Handy–Bessis bounds for the well x¹² + 8x⁶

A particle on the whole line has H = p² + V, with V = x¹² + 8x⁶ and ħ = 2m = 1. Bound the lowest level, E₀.

Bounds, including derived ones, are rounded outwards (lower ones down, upper ones up). Widths come from the printed numbers.

The lowest state has no node, so μₜ = ∫xᵗψ dx are the moments of a positive measure. For a test function h, (H − E)h = R with
  R = −h″ + (x¹² + 8x⁶ − E)h.
At E = E₀, ∫Rψ dx = 0. Taking h = xᵗ for even t gives
  μₜ₊₁₂ + 8μₜ₊₆ − Eμₜ − t(t − 1)μₜ₋₂ = 0
With μ₀ = 1, in terms of E, μ₂, μ₄, μ₆, μ₈ and μ₁₀,
  μ₁₂ = E − 8μ₆
  μ₁₄ = 2 + Eμ₂ − 8μ₈
  μ₁₆ = 12μ₂ + Eμ₄ − 8μ₁₀
  μ₁₈ = −8E + 30μ₄ + 64μ₆ + Eμ₆
  μ₂₀ = −16 − 8Eμ₂ + 56μ₆ + 64μ₈ + Eμ₈

Their Hankel matrix must be positive. For instance,
  μ₈μ₁₂ − μ₁₀² = Eμ₈ − μ₁₀² − 8μ₆μ₈ ≥ 0
  μ₁₀μ₁₄ − μ₁₂² = −E² + 2μ₁₀ + 16Eμ₆ + Eμ₁₀μ₂ − 8μ₁₀μ₈ − 64μ₆² ≥ 0
Where that fails, some h has R > 0, which the integral above forbids at E₀. At E = 1.5,
  h = x⁴ − 4x² + 4.3
  h″ = 12x² − 8
  R = x¹⁶ − 4x¹⁴ + 4.3x¹² + 8x¹⁰ − 32x⁸ + 34.4x⁶ − 1.5x⁴ − 6x² + 1.55
R is positive, with minimum 0.30 at x ≈ ±0.569. As h > 0 too, the local energy E + R/h exceeds E, and E₀ > 1.5 (Barta).
At E = 2.5,
  h = x⁶ − 10x⁴ + 32x² − 26
  h″ = 30x⁴ − 120x² + 64
  R = x¹⁸ − 10x¹⁶ + 32x¹⁴ − 18x¹² − 80x¹⁰ + 256x⁸ − 210.5x⁶ − 5x⁴ + 40x² + 1
R is positive, with minimum 1.0 at x = 0. Here h changes sign at x ≈ ±1.11. Kept only where h < 0, so that hR < 0, the test function is a trial state of energy below E, so E₀ < 2.5.
The table has the best bounds found as more moments are used, each with an exactly checked h. Diagonalization guides the search for E. The interval's width is relative to the first excitation energy, E₁ − E₀ ≈ 5.57.

moments up to | largest parity block | E₀ | width | seconds
x¹² | 4 | ≥ −0.1 | — | 0.02
x¹⁴ | 4 | ≥ −0.1 | — | 0.03
x¹⁶ | 5 | ≥ 1.67 | — | 0.03
x²⁰ | 6 | [1.81, 2.023] | 0.038 | 0.03
x²⁴ | 7 | [1.972, 2.017] | 0.0081 | 0.04
x²⁸ | 8 | [1.97876, 1.97937] | 1.1×10⁻⁴ | 0.05
x³² | 9 | [1.97902, 1.97934] | 5.7×10⁻⁵ | 0.05
x⁴⁰ | 11 | [1.9792043, 1.9792118] | 1.3×10⁻⁶ | 0.09

Any positive factor may multiply both the measure and the test function, which changes the recursion. With moments up to x²⁰, and factors scaled to the diagonalized state's size:

factor | E₀ | width
exp(−0.6x²) | [1.90, 2.12] | 0.039
exp(−1.5x²) | [1.939, 2.12] | 0.032
exp(−4x²) | [1.91, 2.28] | 0.066
exp(−0.6x⁴) | [1.938, 2.14] | 0.036
exp(−1.6x⁴) | [1.80, 2.28] | 0.086
exp(−4x⁴) | ≤ 3.1 | —

With the factor exp(−1.5x²),
  R = −h″ + 6xh′ + (x¹² + 8x⁶ − 9x² + 3 − E)h
  μₜ₊₁₂ + 8μₜ₊₆ − 9μₜ₊₂ + [3(2t + 1) − E]μₜ − t(t − 1)μₜ₋₂ = 0
At E = 1.92,
  h = x⁸ − 3x⁶ − x⁴ + 3.6x² + 6.7
  h′ = 8x⁷ − 18x⁵ − 4x³ + 7.2x
  h″ = 56x⁶ − 90x⁴ − 12x² + 7.2
  R = x²⁰ − 3x¹⁸ − x¹⁶ + 11.6x¹⁴ − 17.3x¹² − 17x¹⁰ + 104.88x⁸ − 104.64x⁶ + 32.52x⁴ − 1.212x² + 0.036
R is positive, with minimum 0.024 at x ≈ ±0.144. Also h > 0, so E₀ > 1.92.
At E = 2.2,
  h = x⁶ + 3x⁴ − 3.4x² − 7
  h′ = 6x⁵ + 12x³ − 6.8x
  h″ = 30x⁴ + 36x² − 6.8
  R = x¹⁸ + 3x¹⁶ − 3.4x¹⁴ + x¹² + 24x¹⁰ − 36.2x⁸ − 46.2x⁶ + 75x⁴ − 16.52x² + 1.2
R is positive, with minimum 0.21 at x ≈ ±0.356. Here h changes sign at x ≈ ±1.28, so E₀ < 2.2.

moments up to | E₀ with this factor | width | seconds
x¹² | ≥ −0.7 | — | 0.02
x¹⁴ | [1.49, 4.0] | 0.45 | 0.03
x¹⁶ | [1.49, 2.27] | 0.14 | 0.03
x²⁰ | [1.939, 2.12] | 0.032 | 0.04
x²⁴ | [1.967, 1.986] | 0.0034 | 0.04
x²⁸ | [1.9779, 1.9801] | 3.9×10⁻⁴ | 0.05
x³² | [1.97908, 1.97948] | 7.2×10⁻⁵ | 0.06
x⁴⁰ | [1.9792061, 1.979218] | 2.1×10⁻⁶ | 0.1

Together, these bounds put E₀ in [1.9792061, 1.9792118].

Let E* be the lowest level for odd states. With test functions x exp(−1.5x²) h,
  R = −h″ + (6x − 2x⁻¹)h′ + (x¹² + 8x⁶ − 9x² + 9 − E)h
  μₜ₊₁₂ + 8μₜ₊₆ − 9μₜ₊₂ + [3(2t + 3) − E]μₜ − t(t + 1)μₜ₋₂ = 0
  μ₁₂ = −9 + E + 9μ₂ − 8μ₆
  μ₁₄ = 6 − 21μ₂ + Eμ₂ + 9μ₄ − 8μ₈
  μ₁₆ = 20μ₂ − 33μ₄ + Eμ₄ + 9μ₆ − 8μ₁₀
At E = 7.48,
  h = x⁸ − 2.2x⁶ − 1.7x⁴ + 1.67x² + 6.8
  h′ = 8x⁷ − 13.2x⁵ − 6.8x³ + 3.34x
  h″ = 56x⁶ − 66x⁴ − 20.4x² + 3.34
  R = x²⁰ − 2.2x¹⁸ − 1.7x¹⁶ + 9.67x¹⁴ − 10.8x¹² − 22.6x¹⁰ + 82.68x⁸ − 84.844x⁶ + 33.986x⁴ − 4.6216x² + 0.316
R is positive, with minimum 0.051 at x ≈ ±0.846. Also h > 0, so E* > 7.48.
At E = 7.7,
  h = x¹⁰ − 7x⁸ + 12x⁶ + 7x⁴ − 6.7x² − 28.8
  h′ = 10x⁹ − 56x⁷ + 72x⁵ + 28x³ − 13.4x
  h″ = 90x⁸ − 392x⁶ + 360x⁴ + 84x² − 13.4
  R = x²² − 7x²⁰ + 12x¹⁸ + 15x¹⁶ − 62.7x¹⁴ + 58.2x¹² + 180.3x¹⁰ − 616.7x⁸ + 658.2x⁶ − 266.6x⁴ + 30.09x² + 2.76
R is positive, with minimum 0.47 at x ≈ ±0.633. Here h changes sign at x ≈ ±1.38, so E* < 7.7.
Moments up to x⁴⁰ put E* in [7.550946, 7.550977], and E* − E₀ in [5.5717342, 5.5717709].